One electron on the bare nuclei of benzene

The 12 nuclei of C₆H₆ are fixed by this idealized Z-matrix, in bohr and degrees:
C1
C2 C1 2.65
C3 C2 2.65 C1 120
C4 C3 2.65 C2 120 C1 0
C5 C4 2.65 C3 120 C2 0
C6 C5 2.65 C4 120 C3 0
H7 C1 2.05 C2 120 C3 180
H8 C2 2.05 C1 120 C6 180
H9 C3 2.05 C2 120 C1 180
H10 C4 2.05 C3 120 C2 180
H11 C5 2.05 C4 120 C3 180
H12 C6 2.05 C1 120 C2 180
One nonrelativistic electron in ℝ³ has H = −½Δ − Σ Zᵢ/rᵢ in atomic units. We enclose the deepest levels of this ion, C₆H₆⁴¹⁺.

Bounds are rounded outwards (lower ones down, upper ones up). Percentages come from the printed numbers.

Near a nucleus Z, the other 11 attract by Φ + U₁ + U₂ + …, where the multipole Uₗ has the angular mean square (Mₗrˡ)²/(2l+1), so M₁ is the field. Its 1s level should be near e = −Z²/2 − Φ. Distances are shown rounded, but all sums use them unrounded.
C1, C2, C3, C4, C5 and C6: Φ = 2×6/2.65 + 2×6/4.59 + 6/5.3 + 1/2.05 + 2×1/4.08 + 2×1/6.45 + 1/7.35 ≈ 9.699, so e ≈ −27.699. The fields at C1, 0.85 from C2, 0.85 from C6, 0.28 from C3, 0.28 from C5 and 7 more, combine to M₁ = 1.39; M₂ = 0.495 and M₃ = 0.240.

Cutting space into disjoint balls and their exterior, with Neumann conditions, lowers every level. For a nucleus alone in a ball of radius d, the slopes of hydrogen's regular s and p solutions at Zd give floors, in units of Z²: C (d = 0.9) has its first two levels above −0.504×36 and −0.183×36; H (d = 0.6) has no level under −2.557. In C1's ball the others attract by at most Σ Z/(distance − 0.9) ≈ 2×6/1.75 + 2×6/3.69 + 6/4.4 + 1/1.15 + 2×1/3.18 + 2×1/5.55 + 1/6.45, which rounds up to 13.5. The exterior's potential is harmonic, so it is lowest on some ball's surface. For each ball, here are that attraction, the floors under its first two levels, and the floor under the potential on its surface.
ball | others | first | second | surface
C1, C2, C3, C4, C5, C6 | 13.5 | −31.7 | −20.1 | −20.2
H7 (the worst H) | 11.4 | −14.0 | – | −13.1
So at most 6 levels lie under ρ = −20.2, set by C1's surface, and the ground energy is at least −31.7, against −882 for the united atom.

With that count, Temple's lower bound lies about σ²/(−20.2 − e) under the energy of a trial function with variance σ². A plain 1s has σ² ≈ M₁²/Z² + 9M₂²/2Z⁴ + 45M₃²/Z⁶. The factor 1 + Σ Uₗ(1/(lZ²) + r/((l+1)Z)), over l ≤ L, cancels those multipoles and gains about 9M₁²/4Z⁴ + 15M₂²/2Z⁶ + 525M₃²/8Z⁸.
C1, C2, C3, C4, C5 and C6: σ² ≈ 1.39²/36 + 0.495²/288 + 0.240²/1037 ≈ 0.055, and with every remainder bounded it is at most 0.055, costing 0.055/7.50 = 0.0073. Polarizing gains 0.0034 + 3.9×10⁻⁵ + 2.3×10⁻⁶, and leaves σ² ≤ 0.0012, 0.00018, 0.00011 for L = 1, 2, 3.

Lehmann's method treats the 6 functions together: if (H−λ)(H−ρ) is negative on the span of m of them, m levels lie between λ and ρ. Terms between sites are bounded by Cauchy–Schwarz. This and Ritz's upper bounds take 0.8 s of interval arithmetic. The table has each level's enclosure without polarization, its widths before rounding as L grows, and the best enclosure.
level | near | L=0 | widths at L=1, 2, 3 | best | width/Φ
1 | 6 C | [−27.7082, −27.6988] | 0.002, 0.002, 0.002 | [−27.705, −27.702] | 0.03%
2 | 6 C | [−27.7079, −27.6980] | 0.003, 0.002, 0.002 | [−27.704, −27.701] | 0.03%
3 | 6 C | [−27.708, −27.697] | 0.003, 0.003, 0.003 | [−27.704, −27.701] | 0.03%
4 | 6 C | [−27.708, −27.697] | 0.003, 0.003, 0.003 | [−27.704, −27.700] | 0.04%
5 | 6 C | [−27.7073, −27.6973] | 0.003, 0.002, 0.002 | [−27.704, −27.700] | 0.04%
6 | 6 C | [−27.7062, −27.6971] | 0.002, 0.002, 0.002 | [−27.703, −27.700] | 0.03%

C5 and C6, 2.65 apart, have an element of H − e of at most 0.0009 between their functions, which limits the widths more than σ² does. Levels 5 and 6 aren't resolved, and differ by at most 0.0040. The balls' −31.7 was 14% too low.